Cutting planes from counting electrons and coupling spins: 7 electrons in 6 orbitals of the isocyanato radical with its N–C–O angle at 180°

The isocyanato radical (CNO, SMILES [N]=C=O), with its N–C–O angle set to 180°. It lies in the xy plane. Bond lengths in Å: N–C 1.20; C–O 1.16. We keep 7 electrons in 6 localized ROHF/cc-pVDZ orbitals of the doublet, and freeze the other 14. Filled in the mean field: 1 = sp(N), 2 = πz(C–O), 3 = π(N–C). Half filled: 4 = pz(N) − pz(O). Empty: 5 = π*(N–C–O), 6 = πz*(N–C–O).

H = Σ h_pq E_pq + ½ Σ (pq|rs)(E_pq E_rs − δ_qr E_ps), where E_pq = a_p†a_q + b_p†b_q, and a and b annihilate up and down electrons. Our bounds are for this finite model, defined by these rounded integrals, with h_pq = h_qp, (pq|rs) = (qp|rs) = (rs|pq) and all others zero. All energies are in millihartree.
h11 = −3459, h22 = −2642, h33 = −3236, h44 = −3164, h55 = −2648, h66 = −2544, h24 = −265, h26 = 110, h35 = −263, h46 = −288
(11|11) = 763, (11|22) = 238, (11|33) = 535, (11|44) = 542, (11|55) = 421, (11|66) = 390, (22|22) = 593, (22|33) = 312, (22|44) = 340, (22|55) = 429, (22|66) = 481, (33|33) = 570, (33|44) = 506, (33|55) = 486, (33|66) = 435, (44|44) = 552, (44|55) = 440, (44|66) = 449, (55|55) = 530, (55|66) = 488, (66|66) = 528
(12|12) = 2, (13|13) = 58, (14|14) = 66, (15|15) = 41, (16|16) = 34, (23|23) = 4, (24|24) = 68, (25|25) = 10, (26|26) = 110, (34|34) = 23, (35|35) = 124, (36|36) = 11, (45|45) = 10, (46|46) = 110, (56|56) = 19
(11|24) = 81, (11|26) = −14, (11|35) = 157, (11|46) = 163, (22|24) = −88, (22|26) = 55, (22|35) = −75, (22|46) = −105, (33|24) = 73, (33|26) = −48, (33|35) = 71, (33|46) = 79, (44|24) = 62, (44|26) = −13, (44|35) = 75, (44|46) = 97, (55|24) = 22, (55|26) = −40, (55|35) = −28, (55|46) = −5, (66|24) = 10, (66|26) = −38, (66|35) = −36, (66|46) = −28
(12|14) = 10, (12|16) = 6, (13|15) = 46, (14|16) = 45, (23|25) = −4, (23|34) = 7, (23|36) = −2, (23|56) = 7, (24|26) = −66, (24|35) = 25, (24|46) = 52, (25|34) = −1, (25|36) = 6, (25|45) = 2, (25|56) = −5, (26|35) = 27, (26|46) = −5, (34|36) = 6, (34|45) = 9, (34|56) = 13, (35|46) = 89, (36|45) = 10, (36|56) = −4, (45|56) = −1

How far can a lower bound on the energy E of the lowest doublet be raised by linear inequalities that can be derived by hand, with no new matrix conditions? The variational 2-RDM (two-electron reduced density matrix) lower bound, or bootstrap, is a semidefinite program. Its unknowns are the one- and two-body moments (expectation values), and it minimizes ⟨H⟩ under conditions that the true state meets. The moments that it finds, the minimizer, need not be those of any state. They can be taken real, and averaged over spin rotations and the changes of orbitals' signs that leave H unchanged. For an open shell, averaging over rotations makes the program smaller but the bound weaker. We start with the sum rules ⟨N⟩ = 7, ⟨E_pq N⟩ = 7⟨E_pq⟩ and ⟨S²⟩ = ¾, and with ⟨O†O⟩ ≥ 0 for every O that removes two electrons (the P condition), adds two (Q) or moves one (G). At each step we try several further conditions, and keep the cheapest that gains at least three quarters as much as the best.

For orbital 1, say, n1 = E11, m1 = 2 − n1, q1 = n1 − 1, S1 is its spin, and z1, s1 and d1 project on zero, single and double occupation. A configuration lists the number of electrons in each orbital. The upper bound comes from a truncated configuration-interaction (CI) trial state, here CISD (up to two electrons moved from 222100), at −13135.179. Its main configurations, with their weights rounded down, are 222100 92.9%, 212200 1.6%, 212101 1.3%, 220120 1.0%, 202102 0.82%, 221011 0.73%. We build several such states with the help of full CI, which is affordable here, and pick one with a small error. Full CI also guides the search, by showing how much is left to gain. Numbers are computed in floating point unless they are called proved. Proved bounds are rounded outwards. Unproved energies and gains can be off by 1 in their last digit, as we round them so that they add up. Working uses the printed numbers, an expectation value given without working uses the unrounded moments, and a 0 may be a small number rounded.

Step 1. P, Q and G give −13156.012, which leaves a gap of 20.833. We show a few of the moments, rounded, in units of 10⁻³. We mostly pick ones that differ a lot from the trial state's, or that a test below depends on.
moment | meaning | trial state | minimizer
d6 | πz*(N–C–O) doubly occupied | 9 | 24
m3 | holes in π(N–C) | 35 | 85
q4 | excess electrons in orbital 4 | 17 | 67
m3n5 | holes in π(N–C) times electrons in π*(N–C–O) | 54 | 95
n5n6 | electrons in π*(N–C–O) times electrons in πz*(N–C–O) | 9 | 63
S3·S6 | spin correlation of π(N–C) and πz*(N–C–O) | 1 | 9
E53E64 | electrons from π(N–C) to π*(N–C–O) and from orbital 4 to πz*(N–C–O) | −121 | −199
Against the trial state, the minimizer changes the terms of H that move no electrons by +28.51. Among the others, it saves most on moving two electrons from π(N–C) and orbital 4 to π*(N–C–O) and πz*(N–C–O) (−14.29), then an electron from orbital 4 to πz*(N–C–O) (−6.64), then a pair from πz(C–O) to πz*(N–C–O) (−6.58).

To find the numbered tests, we scan thousands of simple inequalities at the minimizer, and pick a few that it breaks, favouring short ones with a large estimated gain. For contrast, we sometimes add one that it meets.

(1) An odd number of electrons in π(N–C), π*(N–C–O) and πz*(N–C–O) leaves a net spin. With Y = m3 − n5 + n6 − 1 and T = S3 + S5 − S6, Y + 2Tz is odd, so its square is at least 1, and averaging over rotations gives 3Y² + 4T² ≥ 3.
⟨Y²⟩ = ⟨1 − m3 + 3 n5 − n6 + 2 z3 + 2 d5 + 2 d6 − 2 m3n5 + 2 m3n6 − 2 n5n6⟩ = 1000 − 85 + 3(59) − 58 + 2(15) + 2(18) + 2(24) − 2(95) + 2(41) − 2(63) = 914
⟨T²⟩ = ⟨¾ s3 + ¾ s5 + ¾ s6 + 2 S3·S5 − 2 S3·S6 − 2 S5·S6⟩ = ¾(55) + ¾(23) + ¾(11) + 2(−16) − 2(9) − 2(−3) = 22.75
⟨3Y² + 4T² − 3⟩ = 3(914) + 4(22.75) − 3000 = −167, which is impossible. The trial state gives 34. Mixing in 167/201 ≈ 83% of the trial state would repair it, so alone it can close at most that much of the gap.

(2) The spin of π(N–C) can couple to πz*(N–C–O) only while that holds one electron, and S3·S6 is −¾ in a singlet and ¼ in a triplet. So S3·S6 ≤ ¼ s6.
⟨¼ s6 − S3·S6⟩ = ¼(11) − 9 = −6.25, which is impossible. The trial state gives 6.1. So alone it can close at most 6.25/12.35 ≈ 51% of the gap.

(3) W = S4·S6 − 2 S3·S6 vanishes unless πz*(N–C–O) has an unpaired electron. If only orbital 4 has one too, W ≥ −¾, and if only 3 has, W ≥ −½. If both have, W is −¼ in the quartet and ¼ ± ½√7 in the doublets. So, rounding down, W ≥ −(9/8) s6.
⟨(9/8) s6 + S4·S6 − 2 S3·S6⟩ = (9/8)(11) + (−19) − 2(9) ≈ −24.6, which is impossible. The trial state gives 22.7. So alone it can close at most 24.6/47.3 ≈ 52% of the gap.

(4) An orbital that is empty or doubly occupied acts as a spin ½ (Anderson's pseudospin), which adding a pair flips. W = ¼[(n5 − 1)(n6 − 1) + (E56² + E65²)] is a product of the pseudospins of π*(N–C–O) and πz*(N–C–O). It is ¼ or −¾ if neither is singly occupied, and otherwise 0. So W ≤ ¼(1 − s5).
⟨¼(1 − s5) − W⟩ = ⟨¼ n6 + ½ d5 − ¼ n5n6 − ½ E65²⟩ = ¼(58) + ½(18) − ¼(63) − ½(9) = 3.25, so it holds. The trial state gives 13.

A condition's cost is its number of Lagrange multipliers: one for an equation or inequality, and r(r + 1)/2 for each spin block with r rows, which makes 2034 for P, Q and G. Its gain is the rise in the bound when we add it and solve again.
condition | cost | gain
(1) alone | 1 | 1.021
(2) alone | 1 | 0.346
(3) alone | 1 | 0.763
(1), (2) and (3) | 3 | 1.555
(2) for every choice of orbitals | 30 | 0.593
(4) for every choice of orbitals | 30 | 0.000
(1) for every choice of orbitals | 60 | 1.021
(3) for every choice of orbitals | 120 | 0.919
We keep (1), (2) and (3), and the gap falls to 19.278.

Step 2. The unit is now 10⁻⁴.
moment | meaning | trial state | minimizer
d6 | πz*(N–C–O) doubly occupied | 88 | 218
m3 | holes in π(N–C) | 346 | 774
q4 | excess electrons in orbital 4 | 170 | 563
m2n6 | holes in πz(C–O) times electrons in πz*(N–C–O) | 574 | 990
E53E64 | electrons from π(N–C) to π*(N–C–O) and from orbital 4 to πz*(N–C–O) | −1212 | −1898

(5) X = q4 + n6 − m2, the electrons in πz(C–O), orbital 4 and πz*(N–C–O) less 3, takes integer values, so X² ≥ X.
⟨X⟩ = ⟨q4 + n6 − m2⟩ = 563 + 569 − 875 = 257
⟨X²⟩ = ⟨1 + m2 + n6 + 2 z2 − s4 + 2 d6 − 2 m2q4 − 2 m2n6 + 2 q4n6⟩ = 10000 + 875 + 569 + 2(250) − 9372 + 2(218) − 2(403) − 2(990) + 2(−39) = 144
⟨½X(X − 1)⟩ = ½(144) − ½(257) = −56.5, which is impossible. The trial state gives 25.6. So alone it can close at most 56.5/82.1 ≈ 69% of the gap.

(6) The spin of πz*(N–C–O) can't pair fully with orbital 4 and π*(N–C–O) at once. They have spin j ≤ 1, and its product with a spin ½ is at least −(j + 1)/2. So S6·(S4 + S5) ≥ −s6.
⟨s6 + S4·S6 + S5·S6⟩ = 133 + (−160) + (−26) = −53, which is impossible. The trial state gives 198. So alone it can close at most 53/251 ≈ 21% of the gap.

(7) An odd number of electrons in πz(C–O), orbital 4 and πz*(N–C–O) leaves a net spin. With Y = m2 − q4 − n6 and T = S2 + S4 + S6, Y + 2Tz is odd, so 3Y² + 4T² ≥ 3.
⟨Y²⟩ = ⟨1 + m2 + n6 + 2 z2 − s4 + 2 d6 − 2 m2q4 − 2 m2n6 + 2 q4n6⟩ = 10000 + 875 + 569 + 2(250) − 9372 + 2(218) − 2(403) − 2(990) + 2(−39) = 144
⟨T²⟩ = ⟨¾ s2 + ¾ s4 + ¾ s6 + 2 S2·S4 + 2 S2·S6 + 2 S4·S6⟩ = ¾(374) + ¾(9372) + ¾(133) + 2(−36) + 2(3) + 2(−160) ≈ 7023
⟨3Y² + 4T² − 3⟩ = 3(144) + 4(7023) − 30000 = −1476, which is impossible. The trial state gives 326. So alone it can close at most 1476/1802 ≈ 82% of the gap.

condition | cost | gain
(5) alone | 1 | 0.138
(6) alone | 1 | 0.152
(7) alone | 1 | 0.946
(5), (6) and (7) | 3 | 0.946
(5) for every choice of orbitals | 20 | 0.138
(7) for every choice of orbitals | 20 | 0.946
(4) for every choice of orbitals | 30 | 0.000
(6) for every choice of orbitals | 60 | 0.152
We keep (7) alone, and the gap falls to 18.332.

Step 3.
moment | meaning | trial state | minimizer
m2m3 | holes in πz(C–O) times holes in π(N–C) | 39 | 595
m2n5 | holes in πz(C–O) times electrons in π*(N–C–O) | 41 | 666
m2n6 | holes in πz(C–O) times electrons in πz*(N–C–O) | 574 | 988
S2·S4 | spin correlation of πz(C–O) and orbital 4 | −50 | 16
E53E64 | electrons from π(N–C) to π*(N–C–O) and from orbital 4 to πz*(N–C–O) | −1212 | −1905

(8) An odd number of electrons in sp(N), πz(C–O), orbital 4 and πz*(N–C–O) leaves a net spin. With Y = m1 + m2 − q4 − n6 and T = S1 − S2 + S4 + S6, Y + 2Tz is odd, so 3Y² + 4T² ≥ 3.
⟨Y²⟩ = ⟨1 + m1 + m2 + n6 + 2 z1 + 2 z2 − s4 + 2 d6 + 2 m1m2 − 2 m1q4 − 2 m1n6 − 2 m2q4 − 2 m2n6 + 2 q4n6⟩ = 10000 + 116 + 818 + 588 + 2(58) + 2(252) − 9551 + 2(206) + 2(22) − 2(98) − 2(113) − 2(287) − 2(988) + 2(0) = 75
⟨T²⟩ = ⟨¾ s1 + ¾ s2 + ¾ s4 + ¾ s6 − 2 S1·S2 + 2 S1·S4 + 2 S1·S6 − 2 S2·S4 − 2 S2·S6 + 2 S4·S6⟩ = ¾(1) + ¾(314) + ¾(9551) + ¾(176) − 2(5) + 2(0) + 2(0) − 2(16) − 2(5) + 2(−119) = 7241.5
⟨3Y² + 4T² − 3⟩ = 3(75) + 4(7241.5) − 30000 = −809, which is impossible. The trial state gives 540. So alone it can close at most 809/1349 ≈ 60% of the gap.

condition | cost | gain
(8) alone | 1 | 0.319
(6) alone | 1 | 0.000
(6) for every choice of orbitals | 60 | 0.000
We keep (8) alone, and the gap falls to 18.013.

Step 4. The unit is now 10⁻³.
moment | meaning | trial state | minimizer
m1n6 | holes in sp(N) times electrons in πz*(N–C–O) | 5 | 10
m2m3 | holes in πz(C–O) times holes in π(N–C) | 4 | 59
m2n5 | holes in πz(C–O) times electrons in π*(N–C–O) | 4 | 68
m2n6 | holes in πz(C–O) times electrons in πz*(N–C–O) | 57 | 97
E53E64 | electrons from π(N–C) to π*(N–C–O) and from orbital 4 to πz*(N–C–O) | −121 | −184
Against the trial state, the minimizer changes the terms of H that move no electrons by +21.96. Among the others, it saves most on moving two electrons from π(N–C) and orbital 4 to π*(N–C–O) and πz*(N–C–O) (−11.80), then a pair from πz(C–O) to πz*(N–C–O) (−5.57), then a pair from π(N–C) to π*(N–C–O) (−5.13).

(9) An odd number of electrons in sp(N), πz(C–O), orbital 4 and πz*(N–C–O) leaves a net spin. With Y = m1 + m2 − q4 − n6 and T = S1 − S2 − S4 − S6, Y + 2Tz is odd, so 3Y² + 4T² ≥ 3.
⟨Y²⟩ = ⟨1 + m1 + m2 + n6 + 2 z1 + 2 z2 − s4 + 2 d6 + 2 m1m2 − 2 m1q4 − 2 m1n6 − 2 m2q4 − 2 m2n6 + 2 q4n6⟩ = 1000 + 11 + 81 + 60 + 2(5) + 2(25) − 960 + 2(19) + 2(2) − 2(8) − 2(10) − 2(27) − 2(97) + 2(0) = 10
⟨T²⟩ = ⟨¾ s1 + ¾ s2 + ¾ s4 + ¾ s6 − 2 S1·S2 − 2 S1·S4 − 2 S1·S6 + 2 S2·S4 + 2 S2·S6 + 2 S4·S6⟩ = ¾(0) + ¾(32) + ¾(960) + ¾(22) − 2(0) − 2(0) − 2(0) + 2(−2) + 2(0) + 2(−11) = 734.5
⟨3Y² + 4T² − 3⟩ = 3(10) + 4(734.5) − 3000 = −32, which is impossible. The trial state gives 11.7. So alone it can close at most 32/43.7 ≈ 73% of the gap.

A triangle inequality says that the probabilities of an occupation pattern on three spin orbitals and of its opposite have a nonnegative sum.
condition | cost | gain
(9) alone | 1 | 0.268
(6) alone | 1 | 0.000
(6) for every choice of orbitals | 60 | 0.000
all triangle inequalities | 440 | 0.040
We keep (9) alone, and the gap falls to 17.745.

In one more step we solve with 3 conditions, but the one that we would keep narrows the gap by under 1%. We stop without it.

Erdahl's T1 condition is ⟨O†O + OO†⟩ ≥ 0 for any sum O of products of three annihilators. The three-body terms cancel. T2 is like T1, but for products of a creator followed by two annihilators. T2′ extends T2 by letting each of its two squares add its own single annihilators, on any of the same orbitals, to O.
These four additions cost 6, and close 15% of the gap. Leaving out each addition in turn would lose 0.670, 0.030, 0.174 and 0.268. For comparison, P, Q and G would leave 10.889 with all of T1 at a cost of 2695, or 4.516 with all of T2′ at a cost of 30201. On top of all of T2′, our inequalities would add next to nothing.

For the member of the multiplet with Sz = S, which S₊ annihilates, instead of the average over rotations, P, Q and G alone would cost 5772 and leave an energy gap of 9.002.

For the conditions that we kept, the Lagrange multipliers write H as a constant plus terms with nonnegative expectation values (a sum-of-squares certificate, too long to print). Rounding them and the trial state, checking in exact arithmetic and rounding the result outwards proves −13152.924 ≤ E ≤ −13135.178.
Evaluating the certificate in the trial state shows where the remaining gap is, rounded so as to add up: 0.510 in P, 4.077 in Q, 12.387 in G, 0.270 in (1), (2) and (3), 0.070 in (7), 0.295 in (8) and 0.136 in (9). Full CI gives −13138.696, so 3.517 of the gap is the trial state's own error.